Boundary terms in a cluster bound for the Hubbard model with exchange on a chain with triangles and three sites per cell at n = 2/9

Spin-½ electrons move on an infinite one-dimensional lattice with sites A, B and C in each cell. Each cell's bonds, with the far end's cell offset in brackets, are of four types:
  α: A–B, A–C
  β: B–C
  γ: B–B(1), C–C(1)
  δ: B–C(1)
Coordination numbers are 2 for A, and 5 for B and C.

  H = Σ_bonds [−t T_ij + J S_i·S_j] + Σ_sites U d_i,

with T_ij = Σ_σ (c†_iσ c_jσ + h.c.), n_i = n_i↑ + n_i↓, d_i = n_i↑ n_i↓ and S_i the spin at i. Here t = 1, J = 2 and U = 4. There are n = 2/9 electrons per site, or 2/3 per cell, and e is the ground-state energy per site.

Take the cluster A0 B0 C0 C1, with sites numbered 1 to 4 in that order. Sites are named by position, so B1 is site B of cell 1. Which equalities between the means of equivalent operators raise its lower bound on e most, starting from equal weights?

Bounds are rounded outwards (lower ones down, upper ones up), and a tiny safety margin can shift even round values. Gaps and percentages come from the printed numbers.

Averaging a ground state over the lattice's symmetries keeps its energy and gives equivalent terms equal means. The equivalent sites are B ~ C. So if a cluster operator h has the same total coefficient, for each type of term, as one cell of H − μ Σ n_i, then 3e − (2/3)μ = ⟨h⟩, which is at least the lowest level λ of h over all sectors of particle number and Sᶻ. Each bound has its own best μ, and a cluster's means refer to a mixture of the lowest states of h with the right density. The cluster has the bonds α 12 13, β 23, γ 34, δ 24. Equal weights give
  h = −(T_12 + T_13 + T_23 + T_24) − 2 T_34 + 4 d_1 + (8/3)(d_2 + d_3 + d_4) + 2(S_1·S_2 + S_1·S_3 + S_2·S_3 + S_2·S_4) + 4 S_3·S_4 − μ[n_1 + (2/3)(n_2 + n_3 + n_4)],
and e ≥ −1.1615 at μ ≈ −5.23. The largest sector has 36 states. Some of the means that should agree are (uncertified)
  d_2 0.010, d_3 0.037, d_4 0.029;
  T_12 0.189, T_13 0.255;
  n_2 0.205, n_3 0.378, n_4 0.349.

Upper bounds come from trial states. Uncorrelated sites, filled at random so as to minimize just the on-site terms, have energy 0. A Hartree–Fock state with no appreciable local spins and about equal densities on equivalent sites gives e ≤ −0.9208. Matrix-product states of bond dimension 16, 40 and 100 give e ≤ −0.9437, −0.9471 and −0.9479. A gap is the distance from a lower bound to −0.9479, relative to the energy 0.9479 gained over the uncorrelated sites.

If operators F and G are equivalent in the lattice, a multiple of F − G may be added to h, and the best one forces ⟨F⟩ = ⟨G⟩. We write X_ij = Σ_σ (c†_iσ c_jσ + h.c.) n_i,−σ and Y_ij = Σ_σ (c†_iσ c_jσ + h.c.)(n_i,−σ − n_j,−σ)². For the five types of operator whose means disagree most, among simple ones on up to three orbitals, imposing just the most violated relation gives
  n_3 − n_2, with mean 0.173: e ≥ −1.1361;
  X_32 − X_23, with mean 0.079: e ≥ −1.1494;
  T_13 − T_12, with mean 0.066: e ≥ −1.1420;
  X_42 − X_24, with mean 0.056: e ≥ −1.1547;
  Y_13 − Y_12, with mean 0.046: e ≥ −1.1545.
Each step below makes such trials and keeps the best, reoptimizing all coefficients. An arrow is a translation, and ~ another symmetry.
step | F | G | their sites | ⟨F⟩, ⟨G⟩ before | both after | lower bound | its rise as a share of the starting gap
1 | n_3 | n_2 | C0 ~ B0 | 0.378, 0.205 | 0.299 | −1.1361 | 12%
2 | n_4 | n_2 | C1 ~ B0 | 0.326, 0.299 | 0.307 | −1.1351 | 0.5%
3 | n_2 T_13 | n_3 T_12 | B0 A0 C0 ~ C0 A0 B0 | 0.097, 0.088 | 0.092 | −1.1349 | 0.1%
4 | X_24 | X_42 | B0 C1 ~ C1 B0 | 0.153, 0.148 | 0.151 | −1.1349 | 0%

Steps 3 and 4 bring in operators that h did not contain. Rounded to three decimals, the final certificate, at μ = −5.107, adds to h
  0.74(n_3 − n_2) + 0.265(n_4 − n_2) + 0.156(n_2 T_13 − n_3 T_12) + 0.077(X_24 − X_42).
With 0, 1, 2, … electrons the lowest levels are about 0.000, 0.42, 0.0005, 3.95, 7.19, 14.77, 23.18, 32.94, 42.64. The proved minimum gives e ≥ [−0.0001 − 5.107 × 2/3]/3 ≥ −1.1350. Keeping more decimals of the minimum gives −1.1349.

Optimizing the weights of H's terms imposes 6 relations and gives −1.1349. Whole families, with P_ij = c†_i↑ c†_i↓ c_j↓ c_j↑ + h.c., S_ij = ½ c†_i σ c_j + h.c. (σ being the Pauli matrices) and R_kij = c†_k↑ c†_k↓ (c_i↓ c_j↑ + c_j↓ c_i↑) + h.c., add next to nothing to that. The trials were of n_i n_j, P_ij, X_ij, Y_ij, n_i d_j, d_i d_j, n_k T_ij, S_k·S_ij, R_kij, d_k T_ij, n_k S_i·S_j and d_k S_i·S_j, alone and in combination.

The gap 0.1870 of the best bound splits among the terms of H by the difference of their uncertified means:
term | coefficient per site | mean in the bound | in the best trial state | part of the gap
d_i on A | 4/3 | 0.0007 | 0.0006 | −0.0001
d_i on B and C | 8/3 | 0.023 | 0.011 | −0.032
T_ij on α bonds | −2/3 | 0.249 | 0.281 | −0.021
S_i·S_j on α bonds | 4/3 | −0.013 | −0.009 | 0.005
T_ij on β bonds | −1/3 | 0.579 | 0.561 | 0.006
S_i·S_j on β bonds | 2/3 | −0.090 | −0.038 | 0.035
T_ij on γ bonds | −2/3 | 0.577 | 0.482 | 0.063
S_i·S_j on γ bonds | 4/3 | −0.092 | −0.028 | 0.085
T_ij on δ bonds | −1/3 | 0.577 | 0.549 | 0.009
S_i·S_j on δ bonds | 2/3 | −0.092 | −0.036 | 0.037

Result: −1.1349 ≤ e ≤ −0.9479, a gap of 20%. The lower bound comes from step 4, as worked above. The best mean-field energy found, −0.9208, is too high by 0.0271 to 0.2141.